# Decoupling the two spins with squares of Cholesky vectors: one N–Cl σ bond and one N–H σ bond of chloramine

Chloramine (ClH₂N, SMILES NCl). Bond lengths in Å: N–Cl 1.75; N–H4 1.02. We keep 4 electrons in 4 localized RHF/6-31G orbitals, and freeze the other 22. Filled in the mean field: 1 = σ(N–H4), 2 = σ(N–Cl). Empty: 3 = σ*(N–Cl), 4 = σ*(N–H4). The exchange integrals (pq|pq) listed below are rounded up, to keep the repulsion positive.

H = Σ h_pq E_pq + ½ Σ (pq|rs) (E_pq E_rs − δ_qr E_ps), where E_pq = a†_p↑ a_q↑ + a†_p↓ a_q↓. It is defined by these rounded integrals, in units of 5 millihartree, with h_pq = h_qp and (pq|rs) = (qp|rs) = (rs|pq). Any others are zero.
h11 = −499, h22 = −438, h33 = −318, h44 = −285, h12 = −35, h13 = −11, h14 = −45, h23 = −61, h24 = −6, h34 = −7
(11|11) = 154, (11|22) = 87, (11|33) = 91, (11|44) = 135, (22|22) = 117, (22|33) = 109, (22|44) = 80, (33|33) = 111, (33|44) = 84, (44|44) = 132
(12|12) = 5, (13|13) = 6, (14|14) = 35, (23|23) = 32, (24|24) = 4, (34|34) = 5
(11|12) = 2, (11|13) = 1, (11|14) = 11, (11|23) = 29, (11|24) = 5, (11|34) = −1, (22|12) = 7, (22|13) = 6, (22|14) = 18, (22|23) = 8, (33|12) = 5, (33|13) = 4, (33|14) = 22, (33|23) = 13, (33|24) = −1, (33|34) = −1, (44|14) = 1, (44|23) = 26, (44|24) = 4, (44|34) = −2
(12|13) = 5, (12|14) = 3, (12|23) = 2, (12|24) = 2, (12|34) = 3, (13|14) = 1, (13|24) = 3, (13|34) = 4, (14|23) = 12, (14|24) = −3, (14|34) = −2, (23|34) = −2, (24|34) = 3

Proved bounds are rounded outwards, and the gaps between them come from the printed numbers. Means, estimates and other approximate numbers below are rounded one at a time, so a list of them can miss its exact total in the last digit, and one that shows as zero may just be small. The bounds and gains that are used to compare choices come from unrounded coefficients, so a proof with rounded ones can differ from them. Choices that are combined are tuned again together, so their gains do not simply add.

The aim is to bound the lowest energy E of 4 electrons from below. Every level has a state with two electrons of each spin. One spin then has 6 states, against 36 for both together. So the plan is to pay for the repulsion between opposite spins with squares, and to solve what is left for each spin exactly.

## A trial state

H is small enough to diagonalize numerically, so we use the ground state and its energy to choose a short trial state, allowing up to seven configurations and 26 determinants in all. For an upper bound, mix these configurations, where |↑↓02⟩ means a†_1↑ a†_2↓ a†_4↑ a†_4↓ acting on the vacuum, and so on:
φ1 = |2200⟩
φ2 = |2020⟩
φ3 = |0202⟩
φ4 = |↑↑↓↓⟩ − 2|↑↓↑↓⟩ + |↑↓↓↑⟩ + |↓↑↑↓⟩ − 2|↓↑↓↑⟩ + |↓↓↑↑⟩
φ5 = |↑↓02⟩ − |↓↑02⟩
φ6 = |0022⟩
φ7 = |0220⟩
The determinant |2200⟩ has the energy −2·499 − 2·438 + 154 + 117 + 4·87 − 2·5 = −1265. By the Slater–Condon rules, the lower triangle of ⟨φi|H + 1265|φj⟩ is
φ1: 0
φ2: 32, 248
φ3: 35, 0, 380
φ4: 72, 54, 54, 4074
φ5: 6, 0, −50, 66, 746
φ6: 0, 35, 32, 72, 0, 628
φ7: 6, 5, 5, −18, 0, 4, 353
Take ψ = 200 φ1 − 25 φ2 − 18 φ3 − 3 φ4 − 3 φ5 + 3 φ6 − 3 φ7. Then ⟨ψ|H + 1265|ψ⟩ = −341859 and ⟨ψ|ψ⟩ = 41093, so E ≤ −1265 − 341859/41093 ≤ −1273.31.

## The repulsion between the spins

For one spin, let δn1 be the occupation of orbital 1 less its value in φ1, let T12 = a†_1 a_2 + a†_2 a_1, and so on, and let X_pq be δn_p for p = q and T_pq for p < q. Then
H = −445 + H↑ + H↓ + C, with C = Σ (pq|rs) X_pq↑ X_rs↓.
Here H↑ has all the terms that act only on up electrons, along with the mean field of the down electrons in φ1, and likewise H↓. Eliminate δn4, since the δn add up to zero, and factorize C by Cholesky's method, each time taking the largest remaining diagonal element among the T that excite φ1. With the vectors rounded, and their weights lowered to keep the rest positive,
C = 34.7 L1↑ L1↓ + 27.7 L2↑ L2↓ + 5.9 L3↑ L3↓ + 2 L4↑ L4↓ + C′
L1 = T14 + 0.29 δn1 + 0.49 δn2 + 0.6 δn3 + 0.09 T12 + 0.03 T13 + 0.34 T23 − 0.09 T24 − 0.06 T34
L2 = T23 − 0.02 δn1 − 0.85 δn2 − 0.72 δn3 + 0.03 T12 − 0.01 T13 + 0.01 T14 + 0.04 T24 − 0.05 T34
L3 = T13 + 0.12 δn1 + 0.88 δn2 + 0.53 δn3 + 0.82 T12 − 0.01 T14 − 0.01 T23 + 0.52 T24 + 0.68 T34
L4 = T24 + 0.75 δn1 − 2.03 δn2 − 1.9 δn3 − 0.13 T12 + 0.02 T13 + 0.07 T14 − 0.01 T23 + 0.38 T34
Exact elimination shows that the matrix of C′ is positive too, so C′ is a sum of more such terms.

## The plain squares

The square (L↑ + L↓)² shows that L↑ L↓ ≥ −½ L↑² − ½ L↓². Using this for every term cancels the repulsion within each spin too, and leaves each spin the one-electron operator
F = −448.5 − 117 δn1 − 109 δn2 + 5 δn3 + 57 δn4 − 20 T12 + 0.5 T13 + 4 T14 − 1.5 T23 + 1.5 T24 − 8 T34
Its lowest eigenvalue, rounded down and checked in exact arithmetic, gives Onsager's bound, E ≥ −445 − 2·448.63 = −1342.26, which is about 68.95 below the upper bound. In φ1, each T_ia from a filled to an empty orbital has ⟨T_ia²⟩ = 1, so these squares have the mean Σ (ia|ia) = 6 + 35 + 32 + 4 = 77.

## Squares that nearly vanish

Let A be the anti-Hermitian partner of L, with a†_i a_a − a†_a a_i in place of each such T_ia, and no other terms. Then L + A annihilates φ1. For any w > 0 and any y,
w |L↑ + y A↑ + L↓/4w|² = ½ L↑ L↓ + w |L↑ + y A↑|² + L↓²/16w,
where |B|² = B†B, and the same square with the spins exchanged pays for the other half. The plain square has w = ¼ and y = 0. With y near 1, a larger w lowers φ1 less, but lowers the state that L excites more. Suppose that L has the weight K, and that the state excited by its first T lies Δ above φ1 in F. If nothing else mattered, the best values would be w = √(Δ² + K²)/4K and y = Δ/√(Δ² + K²), and would raise the bound by K + Δ − √(Δ² + K²).

That estimate takes each vector alone, and ignores all other states and terms. The last column is what each really adds to those above it, with every w and y tuned (computed, not proved).

| vector | K | Δ | estimated w | estimated gain | computed gain |
| --- | --- | --- | --- | --- | --- |
| L1 | 34.7 | 174 | 1.3 | 31.27 | 33.81 |
| L2 | 27.7 | 114 | 1.1 | 24.38 | 21.09 |
| L3 | 5.9 | 122 | 5.2 | 5.76 | 7.01 |
| L4 | 2 | 166 | 20.8 | 1.99 | 1.55 |

Treat L1, L2, L3 and L4, and keep the plain squares for the rest. Each spin is then left with the matrix F − Σ K (w |L + y A|² + L²/16w − ½ L²). Rounding can spoil the best w and y, so for a proof we tune them three times, with different safety margins, and keep the best rounded set.
Tuning gives (w, y) = (0.94, 0.89) for L1, (w, y) = (0.66, 0.95) for L2, (w, y) = (1, 1.02) for L3 and (w, y) = (0.72, 1.01) for L4. With one spin's occupations written in a row, the diagonal elements of its matrix are then about
1100: −416.7, 1010: −394.7, 0110: −360.5, 1001: −310.1, 0101: −369.1, 0011: −367.0
Its lowest eigenvector has a weight of about 1.00 on the mean field, and its lowest eigenvalue is at least −416.95. So E ≥ −445 − 2·416.95 = −1278.9.

The lower bound is at most 5.59 below the upper bound. Evaluating each nonnegative part in ψ shows where that slack lies.

| part | slack |
| --- | --- |
| the squares for L1 | 1.00 |
| the squares for L2 | 0.90 |
| the squares for L3 | 0.83 |
| the squares for L4 | 0.41 |
| the plain squares for the rest of C | 1.18 |
| each spin's matrix, above its lowest eigenvalue | 1.26 |
| rounding of the total and of the rows above | 0.01 |

We also tried measuring each X in the squares from a new centre, found by a numerical search. A proof with the new centres raises the bound by only about 0.28, so keep the simpler one.

## Result

So −1278.90 ≤ E ≤ −1273.31 is proved for this Hamiltonian. The window is 5.59 wide (about 28 millihartree), against the 8.31 by which the upper bound lies below the mean-field determinant. Diagonalizing in floating point gives E ≈ −1273.47, which isn't part of the proof.

# The same method for one C–H σ bond and two empty orbitals of methylsodium with its C–H5 bond stretched to 1.75 Å

Methylsodium (CH₃Na, SMILES [Na]C), with its C–H5 bond stretched from 1.09 to 1.75 Å. Its heavy atoms lie in the xy plane. We keep 2 electrons in 4 localized RHF/cc-pVDZ orbitals, and freeze the other 18. Filled in the mean field: 1 = σ(C–H5). Empty: 2 = pz(Na), 3 = p(Na), 4 = σ*(C–H5). The exchange integrals (pq|pq) listed below are rounded up, to keep the repulsion positive.

H = Σ h_pq E_pq + ½ Σ (pq|rs) (E_pq E_rs − δ_qr E_ps), where E_pq = a†_p↑ a_q↑ + a†_p↓ a_q↓. It is defined by these rounded integrals, in millihartree, with h_pq = h_qp and (pq|rs) = (qp|rs) = (rs|pq). Any others are zero.
h11 = −813, h22 = −212, h33 = −220, h44 = −482, h13 = 46, h14 = 38, h34 = −19
(11|11) = 479, (11|22) = 136, (11|33) = 146, (11|44) = 473, (22|22) = 171, (22|33) = 151, (22|44) = 143, (33|33) = 171, (33|44) = 152, (44|44) = 537
(12|12) = 1, (13|13) = 9, (14|14) = 146, (23|23) = 10, (34|34) = 6
(11|13) = −46, (11|14) = −38, (11|34) = 9, (22|13) = 2, (22|14) = 13, (22|34) = −1, (33|13) = 3, (33|14) = 8, (44|13) = −47, (44|14) = 26, (44|34) = −3
(12|23) = 1, (13|14) = 8, (13|34) = −1, (14|34) = −26

The aim is to bound the lowest energy E of 2 electrons from below. Every level has a state with one electron of each spin. One spin then has 4 states, against 16 for both together.

## A trial state

H is small enough to diagonalize numerically, so we use the ground state and its energy to choose a short trial state, allowing up to seven configurations and 26 determinants in all. For an upper bound, mix these configurations, where |↑00↓⟩ means a†_1↑ a†_4↓ acting on the vacuum, and so on:
φ1 = |2000⟩
φ2 = |0002⟩
φ3 = |↑00↓⟩ − |↓00↑⟩
The determinant |2000⟩ has the energy −2·813 + 479 = −1147. By the Slater–Condon rules, the lower triangle of ⟨φi|H + 1147|φj⟩ is
φ1: 0
φ2: 146, 720
φ3: 0, 128, 942
Take ψ = 50 φ1 − 10 φ2 + φ3. Then ⟨ψ|H + 1147|ψ⟩ = −75618 and ⟨ψ|ψ⟩ = 2602, so E ≤ −1147 − 75618/2602 ≤ −1176.0.

## The repulsion between the spins

For one spin, let δn1 be the occupation of orbital 1 less its value in φ1, let T12 = a†_1 a_2 + a†_2 a_1, and so on, and let X_pq be δn_p for p = q and T_pq for p < q. Then
H = −479 + H↑ + H↓ + C, with C = Σ (pq|rs) X_pq↑ X_rs↓.
Eliminate δn4, since the δn add up to zero, and factorize C by Cholesky's method, each time taking the largest remaining diagonal element among the T that excite φ1. Stop when that element is 2 millihartree or less. With the vectors rounded, and their weights lowered to keep the rest positive,
C = 144 L1↑ L1↓ + 8 L2↑ L2↓ + C′
L1 = T14 − 0.44 δn1 − 0.09 δn2 − 0.12 δn3 + 0.05 T13 − 0.18 T34
L2 = T13 + 0.48 δn1 + 5.75 δn2 + 5.89 δn3 + 0.09 T14 + 0.03 T34
Exact elimination shows that the matrix of C′ is positive too, so C′ is a sum of more such terms.

## The plain squares

The square (L↑ + L↓)² shows that L↑ L↓ ≥ −½ L↑² − ½ L↓². Using this for every term cancels the repulsion within each spin too, and leaves each spin the one-electron operator
F = −412 − 172.5 δn1 − 31 δn2 − 26 δn3 + 119.5 δn4 − 12 T13 − 31.5 T14 − 3.5 T34
Its lowest eigenvalue, rounded down and checked in exact arithmetic, gives Onsager's bound, E ≥ −479 − 2·416.4 = −1311.8, which is about 135.8 below the upper bound. In φ1, each T_ia from a filled to an empty orbital has ⟨T_ia²⟩ = 1, so these squares have the mean Σ (ia|ia) = 1 + 9 + 146 = 156.

## Squares that nearly vanish

The last column is what each really adds to those above it, with every w and y tuned (computed, not proved).

| vector | K | Δ | estimated w | estimated gain | computed gain |
| --- | --- | --- | --- | --- | --- |
| L1 | 144 | 292 | 0.6 | 110.4 | 98.2 |
| L2 | 8 | 146.5 | 4.6 | 7.8 | 15.4 |

Treat L1 and L2, and keep the plain squares for the rest.
Tuning gives (w, y) = (0.46, 0.94) for L1 and (w, y) = (0.66, 1.22) for L2. With one spin's occupations written in a row, the diagonal elements of its matrix are then about
1000: −357, 0100: −329, 0010: −350, 0001: −321
Its lowest eigenvector has a weight of about 0.93 on the mean field, and its lowest eigenvalue is at least −359.6. So E ≥ −479 − 2·359.6 = −1198.2.

The lower bound is at most 22.2 below the upper bound.

| part | slack |
| --- | --- |
| the squares for L1 | 6.0 |
| the squares for L2 | 2.1 |
| the plain squares for the rest of C | 5.9 |
| each spin's matrix, above its lowest eigenvalue | 8.0 |
| rounding of the total and of the rows above | 0.2 |

## Recentring

Each spin can now move away from the mean field without paying for the repulsion between the two spins' displacements. To make it pay, measure each X from a new centre x. Then
C = Σ (pq|rs) [(X↑ − x)_pq (X↓ − x)_rs + x_pq (X↑ + X↓ − x)_rs].
Treat the first term as before, with the same A, and give each spin its own linear term and half of the constant. The best centres are the means of the X in the lowest state, or mixture of states, that results.

In the present eigenvector, the largest means are about −0.07 for δn1, 0.07 for δn4 and 0.50 for T14. A numerical search leads to the centres −0.06 for δn1, 0.01 for δn3, 0.05 for δn4, 0.03 for T13, 0.01 for T14 and 0.04 for T34.
Tuning gives (w, y) = (0.53, 0.92) for L1 and (w, y) = (0.56, 1.11) for L2. With one spin's occupations written in a row, the diagonal elements of its matrix are then about
1000: −355, 0100: −299, 0010: −313, 0001: −344
Its lowest eigenvector has a weight of about 1.00 on the mean field, and its lowest eigenvalue is at least −354.6. So E ≥ −479 − 2·354.6 = −1188.2.

The lower bound is at most 12.2 below the upper bound.

| part | slack |
| --- | --- |
| the squares for L1 | 3.3 |
| the squares for L2 | 2.1 |
| the plain squares for the rest of C | 5.9 |
| each spin's matrix, above its lowest eigenvalue | 0.9 |

## Result

So −1188.2 ≤ E ≤ −1176.0 is proved for this Hamiltonian. The window is 12.2 millihartree wide, against the 29 by which the upper bound lies below the mean-field determinant. Diagonalizing in floating point gives E ≈ −1176.7, which isn't part of the proof.

# The same method for one C–O π bond and one N–H σ bond of the molecule NC(=O)N=S

The molecule CH₂N₂OS (SMILES NC(=O)N=S, with its heavy atoms numbered from the left). Bond lengths in Å: C–O 1.21; N1–H7 1.00. We keep 4 electrons in 6 localized RHF/6-31G orbitals, and freeze the other 42. Filled in the mean field: 1 = σ(N1–H7), 2 = π(C–O). Empty: 3 = π*(C–O), 4 = σ*(N1–H7), 5 = outer p(O), 6 = outer s(H7). Outer orbitals lie beyond the valence shells. The exchange integrals (pq|pq) listed below are rounded up, to keep the repulsion positive.

H = Σ h_pq E_pq + ½ Σ (pq|rs) (E_pq E_rs − δ_qr E_ps), where E_pq = a†_p↑ a_q↑ + a†_p↓ a_q↓. It is defined by these rounded integrals, in units of 5 millihartree, with h_pq = h_qp and (pq|rs) = (qp|rs) = (rs|pq). Any others are zero.
h11 = −415, h22 = −310, h33 = −238, h44 = −205, h55 = −28, h66 = −76, h14 = −23, h16 = 18, h23 = 3, h25 = 28, h46 = 23
(11|11) = 154, (11|22) = 42, (11|33) = 61, (11|44) = 136, (11|55) = 39, (11|66) = 98, (22|22) = 119, (22|33) = 97, (22|44) = 40, (22|55) = 109, (22|66) = 33, (33|33) = 105, (33|44) = 57, (33|55) = 83, (33|66) = 42, (44|44) = 134, (44|55) = 37, (44|66) = 101, (55|55) = 109, (55|66) = 30, (66|66) = 97
(13|13) = 2, (14|14) = 34, (16|16) = 13, (23|23) = 28, (25|25) = 20, (34|34) = 1, (35|35) = 13, (46|46) = 20
(11|14) = 12, (11|16) = −18, (11|23) = 9, (11|25) = −3, (11|35) = −5, (11|46) = 32, (22|14) = 6, (22|23) = −21, (22|25) = −23, (22|35) = 19, (22|46) = 3, (33|14) = 11, (33|23) = 4, (33|25) = −17, (33|35) = 6, (33|46) = 7, (44|16) = −16, (44|23) = 8, (44|25) = −3, (44|35) = −5, (44|46) = 29, (55|14) = 5, (55|23) = −27, (55|25) = −21, (55|35) = 20, (55|46) = 3, (66|14) = −17, (66|16) = −16, (66|23) = 5, (66|25) = −2, (66|35) = −3, (66|46) = 16
(13|34) = 1, (14|16) = 12, (14|23) = 2, (14|25) = −1, (14|35) = −2, (14|46) = −2, (16|46) = −12, (23|25) = 12, (23|35) = −15, (23|46) = 1, (25|35) = −13, (35|46) = −1

The aim is to bound the lowest energy E of 4 electrons from below. Every level has a state with two electrons of each spin. One spin then has 15 states, against 225 for both together.

## A trial state

H is small enough to diagonalize numerically, so we use the ground state and its energy to choose a short trial state, allowing up to seven configurations and 26 determinants in all. For an upper bound, mix these configurations, where |20↑0↓0⟩ means a†_1↑ a†_1↓ a†_3↑ a†_5↓ acting on the vacuum, and so on:
φ1 = |220000⟩
φ2 = |202000⟩
φ3 = |020200⟩
φ4 = |20↑0↓0⟩ − |20↓0↑0⟩
φ5 = |200020⟩
φ6 = |020002⟩
φ7 = |020↑0↓⟩ − |020↓0↑⟩
The determinant |220000⟩ has the energy −2·415 − 2·310 + 154 + 119 + 4·42 = −1009. By the Slater–Condon rules, the lower triangle of ⟨φi|H + 1009|φj⟩ is
φ1: 0
φ2: 28, 202
φ3: 34, 0, 392
φ4: 24, −8, 0, 722
φ5: 20, 13, 0, 20, 542
φ6: 13, 0, 20, 0, 0, 585
φ7: 24, 0, 116, 0, 0, 90, 988
Take ψ = 100 φ1 − 13 φ2 − 8 φ3 − 3 φ4 − 3 φ5 − 2 φ6 − φ7. Then ⟨ψ|H + 1009|ψ⟩ = −86064 and ⟨ψ|ψ⟩ = 10266, so E ≤ −1009 − 86064/10266 ≤ −1017.38.

## The repulsion between the spins

For one spin, let δn1 be the occupation of orbital 1 less its value in φ1, let T12 = a†_1 a_2 + a†_2 a_1, and so on, and let X_pq be δn_p for p = q and T_pq for p < q. Then
H = −357 + H↑ + H↓ + C, with C = Σ (pq|rs) X_pq↑ X_rs↓.
Eliminate δn6, since the δn add up to zero, and factorize C by Cholesky's method, each time taking the largest remaining diagonal element among the T that excite φ1. With the vectors rounded, and their weights lowered to keep the rest positive,
C = 33.7 L1↑ L1↓ + 27.6 L2↑ L2↓ + 14.7 L3↑ L3↓ + 8.7 L4↑ L4↓ + 1.9 L5↑ L5↓ + C′
L1 = T14 + 0.85 δn1 + 0.68 δn2 + 0.82 δn3 + 0.5 δn4 + 0.65 δn5 + 0.35 T16 + 0.06 T23 − 0.03 T25 − 0.06 T35 − 0.06 T46
L2 = T23 + 0.08 δn1 − 0.98 δn2 − 0.1 δn3 + 0.07 δn4 − 1.19 δn5 − 0.03 T16 + 0.43 T25 − 0.53 T35 + 0.04 T46
L3 = T25 − 0.07 δn1 − 0.58 δn2 − 0.87 δn3 − 0.09 δn4 − 0.28 δn5 + 0.05 T16 + 0.01 T23 − 0.46 T35 − 0.04 T46
L4 = T16 − 1.35 δn1 + 0.86 δn2 + 0.78 δn3 − 0.66 δn4 + 0.86 δn5 + 0.02 T14 + 0.01 T23 + 0.07 T35 − 1.27 T46
L5 = T13 + 0.5 T34
Exact elimination shows that the matrix of C′ is positive too, so C′ is a sum of more such terms.

## The plain squares

The square (L↑ + L↓)² shows that L↑ L↓ ≥ −½ L↑² − ½ L↓². Using this for every term cancels the repulsion within each spin too, and leaves each spin the one-electron operator
F = −374.5 − 124.5 δn1 − 71.5 δn2 + 3.5 δn3 + 52.5 δn4 + 197 δn5 + 121 δn6 + 12.5 T14 − 6 T23 + 5.5 T25 + 9 T35 + 64.5 T46
Its lowest eigenvalue, rounded down and checked in exact arithmetic, gives Onsager's bound, E ≥ −357 − 2·376.1 = −1109.2, which is about 91.82 below the upper bound. In φ1, each T_ia from a filled to an empty orbital has ⟨T_ia²⟩ = 1, so these squares have the mean Σ (ia|ia) = 2 + 34 + 13 + 28 + 20 = 97.

## Squares that nearly vanish

The last column is what each really adds to those above it, with every w and y tuned (computed, not proved).

| vector | K | Δ | estimated w | estimated gain | computed gain |
| --- | --- | --- | --- | --- | --- |
| L1 | 33.7 | 177 | 1.3 | 30.52 | 32.21 |
| L2 | 27.6 | 75 | 0.7 | 22.68 | 26.40 |
| L3 | 14.7 | 268.5 | 4.6 | 14.30 | 12.19 |
| L4 | 8.7 | 245.5 | 7.1 | 8.55 | 10.07 |
| L5 | 1.9 | 128 | 16.8 | 1.89 | 1.31 |

Treat L1, L2, L3, L4 and L5, and keep the plain squares for the rest.
Tuning gives (w, y) = (1.04, 0.97) for L1, (w, y) = (0.48, 0.97) for L2, (w, y) = (1.78, 0.9) for L3, (w, y) = (1.11, 1.07) for L4 and (w, y) = (0.94, 0.96) for L5. With one spin's occupations written in a row, the lowest diagonal elements of its matrix are then about
110000: −334.5, 101000: −330.4, 011000: −288.1, 100100: −275.8, 010100: −314.9, 001100: −313.1, 100001: −198.9, 000101: −209.6
Its lowest eigenvector has a weight of about 0.94 on the mean field, and its lowest eigenvalue is at least −335.02. So E ≥ −357 − 2·335.02 = −1027.04.

The lower bound is at most 9.66 below the upper bound.

| part | slack |
| --- | --- |
| the squares for L1 | 0.84 |
| the squares for L2 | 2.85 |
| the squares for L3 | 1.37 |
| the squares for L4 | 1.01 |
| the squares for L5 | 0.27 |
| the plain squares for the rest of C | 1.26 |
| each spin's matrix, above its lowest eigenvalue | 2.04 |
| rounding of the total and of the rows above | 0.02 |

We also tried measuring each X in the squares from a new centre, found by a numerical search. A proof with the new centres raises the bound by only about 1.44, so keep the simpler one.

## Result

So −1027.04 ≤ E ≤ −1017.38 is proved for this Hamiltonian. The window is 9.66 wide (about 48 millihartree), against the 8.38 by which the upper bound lies below the mean-field determinant. Diagonalizing in floating point gives E ≈ −1017.78, which isn't part of the proof.

# The same method for one O–H σ bond and three lone pairs of serine with its O1–H8 bond stretched to 1.10 Å

Serine (C₃H₇NO₃, SMILES OCC(N)C(=O)O, with its heavy atoms numbered from the left), with its O1–H8 bond stretched from 0.96 to 1.10 Å. We keep 8 electrons in 5 localized RHF/6-31G orbitals, and freeze the other 48. Filled in the mean field: 1 = sp(O1), 2 = p(O1), 3 = σ(O1–H8), 4 = sp(N). Empty: 5 = σ*(O1–H8). The exchange integrals (pq|pq) listed below are rounded up, to keep the repulsion positive.

H = Σ h_pq E_pq + ½ Σ (pq|rs) (E_pq E_rs − δ_qr E_ps), where E_pq = a†_p↑ a_q↑ + a†_p↓ a_q↓. It is defined by these rounded integrals, in millihartree, with h_pq = h_qp and (pq|rs) = (qp|rs) = (rs|pq). Any others are zero.
h11 = −4384, h22 = −4054, h33 = −4160, h44 = −1976, h55 = −3042, h12 = −6, h13 = −323, h14 = 1, h15 = −40, h23 = −6, h24 = −1, h25 = 5, h34 = 1, h35 = −745, h45 = −4
(11|11) = 894, (11|22) = 715, (11|33) = 574, (11|44) = 128, (11|55) = 519, (22|22) = 760, (22|33) = 613, (22|44) = 136, (22|55) = 533, (33|33) = 761, (33|44) = 133, (33|55) = 668, (44|44) = 711, (44|55) = 129, (55|55) = 658
(12|12) = 101, (13|13) = 39, (14|14) = 1, (15|15) = 42, (23|23) = 49, (24|24) = 1, (25|25) = 23, (34|34) = 1, (35|35) = 188, (45|45) = 1
(11|13) = 15, (11|14) = 3, (11|15) = −24, (11|24) = −2, (11|25) = −1, (11|34) = 1, (11|35) = 181, (11|45) = 2, (22|13) = 30, (22|15) = 2, (22|24) = −2, (22|25) = −1, (22|34) = −1, (22|35) = 176, (22|45) = 1, (33|13) = 48, (33|14) = 1, (33|15) = 49, (33|24) = −1, (33|25) = −1, (33|34) = −2, (33|35) = 85, (44|12) = 2, (44|13) = −2, (44|14) = 1, (44|15) = −1, (44|23) = 2, (44|34) = 1, (44|35) = 4, (44|45) = −1, (55|13) = 27, (55|14) = 1, (55|15) = 41, (55|24) = −1, (55|25) = −1, (55|34) = −1, (55|35) = 11, (55|45) = 1
(12|14) = −1, (12|23) = 37, (12|24) = −1, (12|25) = 16, (13|14) = 1, (13|15) = 34, (13|35) = 21, (14|15) = 1, (15|35) = −8, (23|24) = −1, (23|25) = 27, (24|35) = −1, (25|35) = −1

The aim is to bound the lowest energy E of 8 electrons from below. Every level has a state with four electrons of each spin. One spin then has 5 states, against 25 for both together.

## A trial state

H is small enough to diagonalize numerically, so we use the ground state and its energy to choose a short trial state, allowing up to seven configurations and 26 determinants in all. For an upper bound, mix these configurations, where |↑2↓22⟩ means a†_1↑ a†_2↑ a†_2↓ a†_3↓ a†_4↑ a†_4↓ a†_5↑ a†_5↓ acting on the vacuum, and so on:
φ1 = |22220⟩
φ2 = |22022⟩
φ3 = |↑2↓22⟩ − |↓2↑22⟩
φ4 = |02222⟩
The determinant |22220⟩ has the energy −2·4384 − 2·4054 − 2·4160 − 2·1976 + 894 + 760 + 761 + 711 + 4·715 + 4·574 + 4·128 + 4·613 + 4·136 + 4·133 − 2·101 − 2·39 − 2·1 − 2·49 − 2·1 − 2·1 = −17210. By the Slater–Condon rules, the lower triangle of ⟨φi|H + 17210|φj⟩ is
φ1: 0
φ2: 188, 1623
φ3: 16, −454, 3152
φ4: 42, 39, −388, 1958
Take ψ = 50 φ1 − 6 φ2 − φ3 − φ4. Then ⟨ψ|H + 17210|ψ⟩ = −60818 and ⟨ψ|ψ⟩ = 2539, so E ≤ −17210 − 60818/2539 ≤ −17233.9.

## The repulsion between the spins

For one spin, let δn1 be the occupation of orbital 1 less its value in φ1, let T12 = a†_1 a_2 + a†_2 a_1, and so on, and let X_pq be δn_p for p = q and T_pq for p < q. Then
H = −7724 + H↑ + H↓ + C, with C = Σ (pq|rs) X_pq↑ X_rs↓.
Eliminate δn5, since the δn add up to zero, and factorize C by Cholesky's method, each time taking the largest remaining diagonal element among the T that excite φ1. Stop when that element is 2 millihartree or less. With the vectors rounded, and their weights lowered to keep the rest positive,
C = 186 L1↑ L1↓ + 41 L2↑ L2↓ + 22 L3↑ L3↓ + C′
L1 = T35 + 0.9 δn1 + 0.88 δn2 + 0.39 δn3 − 0.04 δn4 + 0.11 T13 − 0.04 T15 − 0.01 T24 − 0.01 T25
L2 = T15 − 1.4 δn1 − 0.78 δn2 + 0.26 δn3 − 1.01 δn4 + 0.83 T13 + 0.02 T14 − 0.01 T35
L3 = T25 + 0.07 δn1 + 0.07 δn2 + 0.03 δn3 + 0.04 δn4 + 0.7 T12 + 0.01 T13 + 1.17 T23 + 0.04 T35
Exact elimination shows that the matrix of C′ is positive too, so C′ is a sum of more such terms.

## The plain squares

The square (L↑ + L↓)² shows that L↑ L↓ ≥ −½ L↑² − ½ L↓². Using this for every term cancels the repulsion within each spin too, and leaves each spin the one-electron operator
F = −4870 − 300.5 δn1 − 73 δn2 − 517 δn3 − 117.5 δn4 + 200 δn5 − 2 T12 − 187 T13 + 9.5 T14 − 15 T15 − 1.5 T23 − 9.5 T24 − 0.5 T34 + 68.5 T35 − 0.5 T45
Its lowest eigenvalue, rounded down and checked in exact arithmetic, gives Onsager's bound, E ≥ −7724 − 2·4878.8 = −17481.6, which is about 247.7 below the upper bound. In φ1, each T_ia from a filled to an empty orbital has ⟨T_ia²⟩ = 1, so these squares have the mean Σ (ia|ia) = 42 + 23 + 188 + 1 = 254.

## Squares that nearly vanish

The last column is what each really adds to those above it, with every w and y tuned (computed, not proved).

| vector | K | Δ | estimated w | estimated gain | computed gain |
| --- | --- | --- | --- | --- | --- |
| L1 | 186 | 717 | 1.0 | 162.3 | 136.9 |
| L2 | 41 | 500.5 | 3.1 | 39.3 | 55.1 |
| L3 | 22 | 273 | 3.1 | 21.1 | 22.7 |

Treat L1, L2 and L3, and keep the plain squares for the rest.
Tuning gives (w, y) = (0.62, 0.97) for L1, (w, y) = (0.72, 1.27) for L2 and (w, y) = (1.14, 1.07) for L3. With one spin's occupations written in a row, the diagonal elements of its matrix are then about
11110: −4771, 11101: −4565, 11011: −4564, 10111: −4763, 01111: −4580
Its lowest eigenvector has a weight of about 0.99 on the mean field, and its lowest eigenvalue is at least −4771.6. So E ≥ −7724 − 2·4771.6 = −17267.2.

The lower bound is at most 33.3 below the upper bound.

| part | slack |
| --- | --- |
| the squares for L1 | 7.5 |
| the squares for L2 | 11.3 |
| the squares for L3 | 3.5 |
| the plain squares for the rest of C | 6.2 |
| each spin's matrix, above its lowest eigenvalue | 4.9 |
| rounding of the total and of the rows above | −0.1 |

## Recentring

Each spin can now move away from the mean field without paying for the repulsion between the two spins' displacements. To make it pay, measure each X from a new centre x.

In the present eigenvector, the largest means are about −0.05 for T15, 0.16 for T25 and −0.02 for T35. A numerical search leads to the centres −0.01 for δn1, −0.03 for δn3, 0.04 for δn5, 0.01 for T12, 0.04 for T13, −0.01 for T23, 0.01 for T25, −0.01 for T35 and 0.01 for T45.
Tuning gives (w, y) = (0.7, 0.96) for L1, (w, y) = (0.66, 1.04) for L2 and (w, y) = (1.24, 1.01) for L3. With one spin's occupations written in a row, the diagonal elements of its matrix are then about
11110: −4768, 11101: −4558, 11011: −4611, 10111: −4761, 01111: −4526
Its lowest eigenvector has a weight of about 1.00 on the mean field, and its lowest eigenvalue is at least −4767.6. So E ≥ −7724 − 2·4767.6 = −17259.2.

The lower bound is at most 25.3 below the upper bound.

| part | slack |
| --- | --- |
| the squares for L1 | 5.2 |
| the squares for L2 | 7.8 |
| the squares for L3 | 3.1 |
| the plain squares for the rest of C | 6.2 |
| each spin's matrix, above its lowest eigenvalue | 3.0 |

## Result

So −17259.2 ≤ E ≤ −17233.9 is proved for this Hamiltonian. The window is 25.3 millihartree wide, against the 23.9 by which the upper bound lies below the mean-field determinant. Diagonalizing in floating point gives E ≈ −17234.6, which isn't part of the proof.